A few dressed operators in place of all of T1 and T2: 5 electrons in 6 orbitals of the radical cation of allyl alcohol with its H5–C1–C2–C3 dihedral at 95°

C₃H₆O⁺, the radical cation of allyl alcohol (SMILES C=CCO, with its heavy atoms numbered from the left), turned about its C1–C2 bond so that the dihedral H5–C1–C2–C3 is 95° (from 180°). Bond lengths in Å: C1–C2 1.35; C1–H6 1.08. We keep 5 electrons in 6 localized ROHF/6-31G orbitals of the doublet, and freeze the other 26. Filled in the mean field: 1 = σ(C1–C2), 2 = σ(C1–H6). Half filled: 3 = p(C1). Empty: 4 = p(C2), 5 = σ*(C1–H6), 6 = σ*(C1–C2).

H = Σ h_pq E_pq + ½ Σ (pq|rs)(E_pq E_rs − δ_qr E_ps), where E_pq = a_p†a_q + b_p†b_q, and a and b annihilate up and down electrons. Our bounds are for this finite model, defined by these rounded integrals, with h_pq = h_qp, (pq|rs) = (qp|rs) = (rs|pq) and all others zero. Repulsion integrals under 10 were replaced by their mean field. All energies are in millihartree.
h11 = −3238, h22 = −2883, h33 = −2459, h44 = −2012, h55 = −1939, h66 = −2006, h12 = −140, h15 = −42, h16 = −222, h23 = 1, h24 = 88, h25 = −284, h26 = −50, h34 = 37, h35 = −2, h36 = 1, h45 = −29, h46 = 24, h56 = −47
(11|11) = 761, (11|22) = 420, (11|33) = 483, (11|44) = 511, (11|55) = 403, (11|66) = 678, (22|22) = 672, (22|33) = 474, (22|44) = 301, (22|55) = 633, (22|66) = 442, (33|33) = 538, (33|44) = 328, (33|55) = 452, (33|66) = 489, (44|44) = 567, (44|55) = 282, (44|66) = 496, (55|55) = 654, (55|66) = 426, (66|66) = 659
(12|12) = 20, (13|13) = 38, (14|14) = 36, (15|15) = 17, (16|16) = 147, (23|23) = 42, (24|24) = 24, (25|25) = 152, (26|26) = 24, (35|35) = 25, (36|36) = 30, (46|46) = 34, (56|56) = 21
(11|16) = −12, (11|24) = 14, (11|25) = 101, (11|26) = 36, (11|45) = −20, (22|12) = 25, (22|15) = 25, (22|16) = 84, (22|24) = −73, (22|25) = 10, (22|34) = −19, (22|45) = −15, (22|46) = −11, (33|12) = 12, (33|16) = 92, (33|24) = −31, (33|25) = 103, (33|34) = −22, (33|45) = −24, (44|16) = −98, (44|24) = 43, (44|25) = 46, (44|26) = 26, (44|34) = 18, (44|45) = −10, (55|12) = 17, (55|15) = 19, (55|16) = 89, (55|24) = −68, (55|25) = −30, (55|34) = −18, (66|25) = 108, (66|26) = 24, (66|45) = −26
(12|14) = 12, (12|15) = 16, (12|16) = 14, (12|26) = 12, (12|46) = −15, (12|56) = 14, (13|23) = 21, (13|35) = 14, (13|36) = 30, (14|46) = −31, (15|26) = 11, (15|46) = −11, (15|56) = 16, (16|24) = −36, (16|25) = 37, (16|26) = −10, (16|34) = −18, (16|45) = −12, (23|35) = 27, (23|36) = 16, (25|45) = −27, (25|56) = −11, (26|56) = 18, (35|36) = 12

Can we bound the energy E of the lowest doublet to within 0.5 with a few well-chosen sums of cubic operators? The variational 2-RDM (two-electron reduced density matrix) lower bound, or bootstrap, is a semidefinite program. Its unknowns are the one- and two-body moments (expectation values), and it minimizes ⟨H⟩ under conditions that the true state meets. The moments that it finds, the minimizer, need not be those of any state. They can be taken real, and averaged over spin rotations. For an open shell, averaging over rotations makes the program smaller but the bound weaker. We start with the sum rules ⟨N⟩ = 5, ⟨E_pq N⟩ = 5⟨E_pq⟩ and ⟨S²⟩ = ¾, and with ⟨O†O⟩ ≥ 0 for every O that removes two electrons (the P condition), adds two (Q) or moves one (G). The three-index conditions T1 and T2 are large, so we impose them only on a few chosen operators, such as eigenvectors of their matrices at the current minimizer. Each can give a separate inequality, or a row of a small matrix, which covers their combinations too. At each step we try further conditions, shortlist them by their results, and from that list keep the cheapest that meets the target, or else the cheapest that gains at least nine tenths as much as the best.

For orbital 1, say, α1 = a1†a1, β1 = b1†b1, α1′ = 1 − α1, n1 = E11, m1 = 2 − n1, q1 = n1 − 1, S1 is its spin, and z1, s1 and d1 project on zero, single and double occupation. A configuration lists the number of electrons in each orbital. The upper bound comes from a trial state, here the lowest doublet eigenvector, at −9825.46. Its main configurations, with their weights rounded down, are 221000 98.0%, 201020 0.72%, 021002 0.33%, 211010 0.21%, 220100 0.15%, 111101 0.13%. Numbers are computed in floating point unless they are called proved. Proved bounds are rounded outwards. Unproved energies and gains can be off by 1 in their last digit, as we round them so that they add up. Working uses the printed numbers, an expectation value given without working uses the unrounded moments, and a 0 may be a small number rounded.

Step 1. P, Q and G give −9832.83, which leaves a gap of 7.37. We show a few of the moments, rounded, in units of 10⁻⁴. We mostly pick ones that differ a lot from the trial state's, or that a test below depends on.
moment | meaning | trial state | minimizer
n4 | electrons in p(C2) | 54 | 120
q3 | excess electrons in p(C1) | −22 | −90
s3 | p(C1) singly occupied | 9978 | 9908
m2n5 | holes in σ(C1–H6) times electrons in σ*(C1–H6) | 324 | 403
E61 | an electron from σ(C1–C2) to σ*(C1–C2) | 61 | 66
E52² | a pair from σ(C1–H6) to σ*(C1–H6) | −1699 | −1880
E31E23 | electrons from σ(C1–C2) to p(C1) and from p(C1) to σ(C1–H6) | 2 | 77
Against the trial state, the minimizer changes the terms of H that move no electrons by +7.8. Among the others, it saves most on moving an electron from σ(C1–C2) to σ*(C1–C2) (−2.8), then a pair from σ(C1–H6) to σ*(C1–H6) (−2.7), then a pair from σ(C1–C2) to σ*(C1–C2) (−2.0).

Erdahl's T1 condition is ⟨O†O + OO†⟩ ≥ 0 for any sum O of products of three annihilators. The three-body terms cancel. T2 is like T1, but for products of a creator followed by two annihilators.
We count one eigenvector for each spin multiplet, and mark the quartets with a star. T1's lowest eigenvalues are −61, −38, −33, −29, −27, −26, −22, −19, −18, −17*. T2's lowest eigenvalues are −72, −63, −60, −56, −54, −48, −46, −44, −41*, −41. The lowest eigenvector of T2 begins 0.68 a2†a3b2 − 0.35 a5†b5a3 − 0.34 a2†b3a2 + 0.33 b2†b3b2 + 0.18 a5†a5b3. These terms carry 84% of its weight, and on their own give ⟨O†O + OO†⟩ = −2.

To find the numbered tests, we scan thousands of simple three-index inequalities at the minimizer, and pick a few that it breaks, favouring short ones with a large estimated gain.

(1) This tests the amplitude for moving an electron from σ(C1–H6) to σ*(C1–H6) with the T1 operators u = a2b3a5, v = b1a3a5 and w = a2b2a3, writing (u,v) for ⟨u†v + vu†⟩.
(u,u) = ⟨α2β3α5 + α2′β3′α5′⟩ = ⟨¼ m2 + ¼ n5 − ¼ m2q3 − ¼ m2n5 + ¼ q3n5 − ⅓ S2·S3 + ⅓ S2·S5 − ⅓ S3·S5⟩ = ¼(227) + ¼(209) − ¼(−2) − ¼(403) + ¼(−7) − ⅓(16) + ⅓(0) − ⅓(8) = −1, which is already impossible
(v,v) = ⟨β1α3α5 + β1′α3′α5′⟩ = ⟨¼ m1 + ¼ n5 − ¼ m1q3 − ¼ m1n5 + ¼ q3n5 − ⅓ S1·S3 − ⅓ S1·S5 + ⅓ S3·S5⟩ = ¼(151) + ¼(209) − ¼(−18) − ¼(72) + ¼(−7) − ⅓(−14) − ⅓(10) + ⅓(8) ≈ 79
(w,w) = ⟨α2β2α3 + α2′β2′α3′⟩ = ⟨½ − ½ m2 + ½ q3 + z2 − ½ m2q3⟩ = 5000 − ½(227) + ½(−90) + 103 − ½(−2) = 4945.5
(u,v) = ⟨−a2†b3†b1a3⟩ = ⟨−⅙ E21 − ⅙ E21q3 − ⅓ E31E23⟩ = −⅙(−2) − ⅙(3) − ⅓(77) ≈ −25.8
(u,w) = ⟨a5†b3†b2a3⟩ = ⟨⅙ E52 + ⅙ E52q3 + ⅓ E32E53⟩ = ⅙(−79) + ⅙(−3) + ⅓(−678) ≈ −240
(v,w) = ⟨a5†b1†b2a2⟩ = ⟨½ E12E52⟩ = ½(1) = 0.5
For O = 19u + 5v + w, (O,O) = 361(−1) + 25(79) + 4945.5 + 190(−25.8) + 38(−240) + 10(0.5) = −7457.5, which is impossible. The trial state gives 6842. Mixing in 7457.5/14299.5 ≈ 52% of the trial state would repair it, so alone it can close at most that much of the gap.

T2′ extends T2 by letting each of its two squares add its own single annihilators, on any of the same orbitals, to O. Three sets in braces give the orbitals for each of O's three factors.
A condition's cost is its number of Lagrange multipliers: one for an equation or inequality, and r(r + 1)/2 for each spin block with r rows, which makes 2034 for P, Q and G. Its gain is the rise in the bound when we add it and solve again.
To search for good orbitals for a type of condition, we estimate the gains of many choices, solve with up to three of the most promising, and list the best. Other candidates may just take the orbitals of a numbered test. In all we solve with 13 conditions, and list 11.
condition | cost | gain
lowest T1 eigenvector | 1 | 1.20
lowest T2 eigenvector | 1 | 1.02
(1) alone | 1 | 0.43
8 lowest T1 eigenvectors as separate inequalities | 8 | 2.03
8 lowest T2 eigenvectors as separate inequalities | 8 | 2.27
8 lowest T1 eigenvectors as one matrix | 36 | 2.60
8 lowest T2 eigenvectors as one matrix | 36 | 2.69
16 lowest T2 eigenvectors as one matrix | 97 | 3.09
16 lowest T1 eigenvectors as one matrix | 108 | 3.15
T2 on {3}†{1,2,5,6}{1,2,5,6} | 157 | 2.18
T2′ on the commutators [H, a_p] | 171 | 0.00
We keep the 16 lowest T2 eigenvectors as one matrix, and the gap falls to 4.28.

Step 2.
moment | meaning | trial state | minimizer
q3 | excess electrons in p(C1) | −22 | −75
s3 | p(C1) singly occupied | 9978 | 9923
m1n6 | holes in σ(C1–C2) times electrons in σ*(C1–C2) | 174 | 211
E61 | an electron from σ(C1–C2) to σ*(C1–C2) | 61 | 58
E64² | a pair from p(C2) to σ*(C1–C2) | 31 | 46

T1's lowest eigenvalues are −21, −17, −15, −13, −12, −12, −10, −9.2, −8.7, −8.0. T2's lowest eigenvalues are −34, −31, −27, −26, −24, −23, −22, −21, −21, −20. The lowest eigenvector of T2 begins 0.34 b3†b3b2 + 0.33 a3†a3b2 + 0.30 a5†a5b2 + 0.28 a4†a5b2 + 0.27 b4†b5b2. These terms carry 47% of its weight, and on their own give ⟨O†O + OO†⟩ = 1140, so the small terms are what makes it negative.

(2) This tests the amplitude for moving a pair from p(C2) to σ*(C1–C2) with the T1 operators u = a1a6b6 and v = a1a4b4.
(u,u) = ⟨α1α6β6 + α1′α6′β6′⟩ = ⟨½ m1 + d6 − ½ m1n6⟩ = ½(130) + 44 − ½(211) = 3.5
(v,v) = ⟨α1α4β4 + α1′α4′β4′⟩ = ⟨½ m1 + d4 − ½ m1n4⟩ = ½(130) + 16 − ½(85) = 38.5
(u,v) = ⟨a6†b6†b4a4⟩ = ⟨½ E64²⟩ = ½(46) = 23
For O = 2u − v, (O,O) = 4(3.5) + 38.5 − 4(23) = −39.5, which is impossible. The trial state gives 16.9.

We solve with 12 conditions, and list 10.
condition | cost | gain
lowest T1 eigenvector | 1 | 0.15
lowest T2 eigenvector | 1 | 0.29
(2) with any coefficients | 3 | 0.06
8 lowest T1 eigenvectors as separate inequalities | 8 | 0.63
8 lowest T2 eigenvectors as separate inequalities | 8 | 0.63
16 lowest T1 eigenvectors as separate inequalities | 16 | 0.64
8 lowest T1 eigenvectors as one matrix | 36 | 0.80
8 lowest T2 eigenvectors as one matrix | 36 | 0.78
T1 on {1,6}{1,6}{2,3,4,5} | 146 | 0.25
8 lowest T2 eigenvectors in one matrix with those kept | 237 | 1.14
We keep the 8 lowest T2 eigenvectors in one matrix with those kept, and the gap falls to 3.14.

Step 3.
moment | meaning | trial state | minimizer
n4 | electrons in p(C2) | 54 | 95
s3 | p(C1) singly occupied | 9978 | 9950
m1n6 | holes in σ(C1–C2) times electrons in σ*(C1–C2) | 174 | 195
m1q3 | holes in σ(C1–C2) times excess electrons in p(C1) | −5 | −41
E52² | a pair from σ(C1–H6) to σ*(C1–H6) | −1699 | −1753

T1's lowest eigenvalues are −12, −12, −11, −9.0, −7.7, −6.3, −5.5, −5.2*, −4.3, −4.0. T2's lowest eigenvalues are −20, −19, −17, −16, −15, −15, −14*, −14, −14, −13. The lowest eigenvector of T2 begins 0.31 a6†b6a3 + 0.29 a5†b5a3 − 0.27 a5†a4b1 − 0.21 a5†a5b3 + 0.20 b6†b6b3. These terms carry 34% of its weight, and on their own give ⟨O†O + OO†⟩ = 12.

(3) This tests the amplitude for moving two electrons from p(C1) to σ(C1–C2) and σ*(C1–C2) with the T2 operators u = b3†a1a6 and v = b1†a1a3.
(u,u) = ⟨α1β3′α6 + α1′β3α6′⟩ = ⟨¼ m1 + ¼ n6 + ¼ m1q3 − ¼ m1n6 − ¼ q3n6 + ⅓ S1·S3 + ⅓ S1·S6 + ⅓ S3·S6⟩ = ¼(126) + ¼(114) + ¼(−41) − ¼(195) − ¼(−35) + ⅓(−19) + ⅓(−19) + ⅓(−5) ≈ −4.6, which is already impossible
(v,v) = ⟨α1β1′α3 + α1′β1α3′⟩ = ⟨½ m1 − z1 + ⅔ S1·S3⟩ = ½(126) − 48 + ⅔(−19) ≈ 2.3
(u,v) = ⟨−a6†b1†b3a3⟩ = ⟨−½ E13E63⟩ = −½(−4) = 2
For O = 4u − v, (O,O) = 16(−4.6) + 2.3 − 8(2) ≈ −87, which is impossible. The trial state gives 83.

Eigenvectors halfway to the trial state are taken at the mean of its moments and the minimizer's.
We solve with 12 conditions, and list 10.
condition | cost | gain
lowest T1 eigenvector | 1 | 0.08
(3) with any coefficients | 3 | 0.03
8 lowest T1 eigenvectors as separate inequalities | 8 | 0.33
8 lowest T2 eigenvectors as separate inequalities | 8 | 0.28
16 lowest T2 eigenvectors as separate inequalities | 16 | 0.32
8 lowest T1 eigenvectors as one matrix | 29 | 0.44
8 lowest T2 eigenvectors as one matrix | 29 | 0.33
8 lowest T1 eigenvectors halfway to the trial state as one matrix | 36 | 0.56
T2 on {1,2,5,6}†{3}{1,6} | 172 | 0.25
8 lowest T2 eigenvectors in one matrix with those kept | 416 | 0.58
We keep the 8 lowest T1 eigenvectors halfway to the trial state as one matrix, and the gap falls to 2.58.

Step 4.
moment | meaning | trial state | minimizer
n4 | electrons in p(C2) | 54 | 95
z1 | σ(C1–C2) empty | 40 | 49
m1m2 | holes in σ(C1–C2) times holes in σ(C1–H6) | 23 | 73
S1·S3 | spin correlation of σ(C1–C2) and p(C1) | −7 | −21
E61 | an electron from σ(C1–C2) to σ*(C1–C2) | 61 | 69
Against the trial state, the minimizer changes the terms of H that move no electrons by +2.23. Among the others, it saves most on moving an electron from σ(C1–C2) to σ*(C1–C2) (−0.79), then a pair from σ(C1–C2) to σ*(C1–C2) (−0.67), then a pair from σ(C1–H6) to σ*(C1–H6) (−0.66).

T1's lowest eigenvalues are −11, −9.0, −7.6, −7.0, −5.9, −4.5, −4.3*, −3.7, −3.2, −2.1. T2's lowest eigenvalues are −16, −15, −14, −13, −12*, −12, −12, −12, −12, −11. The lowest eigenvector of T2 begins 0.50 a2†a3b2 + 0.27 b2†b3b2 − 0.23 a2†b3a2 − 0.23 a1†a5b2 + 0.20 a2†a6b2. These terms carry 47% of its weight, and on their own give ⟨O†O + OO†⟩ = 27.

(4) This tests the spins and occupations of σ(C1–C2), p(C1) and σ*(C1–C2) with the T2 operators u = b1†a1a3 and v = b6†a3a6.
(u,u) = ⟨α1β1′α3 + α1′β1α3′⟩ = ⟨½ m1 − z1 + ⅔ S1·S3⟩ = ½(132) − 49 + ⅔(−21) = 3
(v,v) = ⟨α3α6β6′ + α3′α6′β6⟩ = ⟨½ n6 − d6 + ⅔ S3·S6⟩ = ½(112) − 41 + ⅔(−5) ≈ 11.7
(u,v) = ⟨a1†b6†b1a6⟩ = ⟨−⅔ S1·S6⟩ = −⅔(−17) ≈ 11.3
For O = u − v, (O,O) = 3 + 11.7 − 2(11.3) = −7.9, which is impossible. The trial state gives 10.7.

We solve with 12 conditions, and list 10.
condition | cost | gain
(4) with any coefficients | 3 | 0.02
8 lowest T1 eigenvectors as separate inequalities | 8 | 0.11
8 lowest T2 eigenvectors as separate inequalities | 8 | 0.32
16 lowest T2 eigenvectors as separate inequalities | 16 | 0.32
8 lowest T1 eigenvectors as one matrix | 29 | 0.14
8 lowest T2 eigenvectors as one matrix | 29 | 0.38
15 lowest T1 eigenvectors as one matrix | 84 | 0.19
8 lowest T1 eigenvectors in one matrix with those kept | 121 | 0.20
T1 on {3}{1,2,3}{3,4,5,6} | 174 | 0.03
8 lowest T2 eigenvectors in one matrix with those kept | 416 | 0.62
We keep the 8 lowest T2 eigenvectors in one matrix with those kept, and the gap falls to 1.96.

Step 5.
moment | meaning | trial state | minimizer
n4 | electrons in p(C2) | 54 | 83
m1m2 | holes in σ(C1–C2) times holes in σ(C1–H6) | 23 | 58
S3·S4 | spin correlation of p(C1) and p(C2) | 1 | 10
E52² | a pair from σ(C1–H6) to σ*(C1–H6) | −1699 | −1738
E61² | a pair from σ(C1–C2) to σ*(C1–C2) | −1161 | −1200

T1's lowest eigenvalues are −10, −7.0, −6.3, −3.7, −3.5, −3.0, −2.2, −2.2, −1.9, −1.6*. T2's lowest eigenvalues are −14, −12, −11, −10, −9.2, −8.6, −8.2, −8.1, −7.9, −7.3*. The lowest eigenvector of T2 begins 0.54 a1†a3b1 + 0.40 a1†b3a3 + 0.28 b1†b3b1 − 0.26 a1†b3a1 − 0.21 a6†b6a3. These terms carry 64% of its weight, and on their own give ⟨O†O + OO†⟩ = 13.

We solve with 11 conditions, and list 9.
condition | cost | gain
8 lowest T1 eigenvectors as separate inequalities | 8 | 0.05
8 lowest T2 eigenvectors as separate inequalities | 8 | 0.15
7 lowest T1 eigenvectors halfway to the trial state as one matrix | 28 | 0.09
8 lowest T2 eigenvectors halfway to the trial state as one matrix | 29 | 0.26
8 lowest T1 eigenvectors as one matrix | 36 | 0.09
8 lowest T2 eigenvectors as one matrix | 36 | 0.20
T2 on {1,6}†{3}{1,2,6} | 99 | 0.07
8 lowest T1 eigenvectors in one matrix with those kept | 136 | 0.14
8 lowest T2 eigenvectors in one matrix with those kept | 676 | 0.34
We keep the 8 lowest T2 eigenvectors in one matrix with those kept, and the gap falls to 1.62.

Step 6.
moment | meaning | trial state | minimizer
n4 | electrons in p(C2) | 54 | 71
m1m2 | holes in σ(C1–C2) times holes in σ(C1–H6) | 23 | 50
n4n5 | electrons in p(C2) times electrons in σ*(C1–H6) | 2 | 26
E52² | a pair from σ(C1–H6) to σ*(C1–H6) | −1699 | −1740
E61² | a pair from σ(C1–C2) to σ*(C1–C2) | −1161 | −1201

T1's lowest eigenvalues are −4.4, −4.0, −3.5, −2.4, −1.8, −1.3, −0.5, −0.3. T2's lowest eigenvalues are −7.1, −6.6, −6.4, −6.2, −5.8, −5.3, −5.1, −4.5*, −4.5, −4.2. The lowest eigenvector of T2 begins 0.35 b6†b6b1 + 0.29 a6†a6b1 − 0.28 a5†a5b2 − 0.18 b3†b3b1 − 0.18 a3†a3b1. These terms carry 35% of its weight, and on their own give ⟨O†O + OO†⟩ = 337.

condition | cost | gain
8 lowest T1 eigenvectors as separate inequalities | 8 | 0.07
8 lowest T2 eigenvectors as separate inequalities | 8 | 0.15
5 lowest T1 eigenvectors halfway to the trial state as one matrix | 15 | 0.10
16 lowest T2 eigenvectors as separate inequalities | 16 | 0.16
8 lowest T2 eigenvectors as one matrix | 29 | 0.18
8 lowest T1 eigenvectors as one matrix | 36 | 0.10
T2 on {1,6}†{3}{1,6} | 46 | 0.03
8 lowest T1 eigenvectors in one matrix with those kept | 136 | 0.16
8 lowest T2 eigenvectors in one matrix with those kept | 961 | 0.40
We keep the 8 lowest T2 eigenvectors in one matrix with those kept, and the gap falls to 1.22.

We stop here, at our limit of six steps.

These six additions cost 2423, and fall short of the target. Leaving out each addition in turn would lose 0.00, 0.00, 0.41, 0.00, 0.00 and 0.40. For comparison, P, Q and G would leave 2.35 with all of T1 at a cost of 2695, or 0.09 with all of T2′ at a cost of 30201.

For the member of the multiplet with Sz = S, which S₊ annihilates, instead of the average over rotations, P, Q and G alone would cost 5772 and leave an energy gap of 2.50.

For the conditions that we kept, the Lagrange multipliers write H as a constant plus terms with nonnegative expectation values (a sum-of-squares certificate, too long to print). Rounding them and the trial state, checking in exact arithmetic and rounding the result outwards proves −9826.69 ≤ E ≤ −9825.46.
Evaluating the certificate in the trial state shows where the remaining gap is, rounded so as to add up: 0.12 in P, 0.01 in Q, 0.21 in G, 0.12 in step 3's addition, 0.04 in step 5's addition and 0.72 in step 6's addition. The other conditions have under 0.01 each.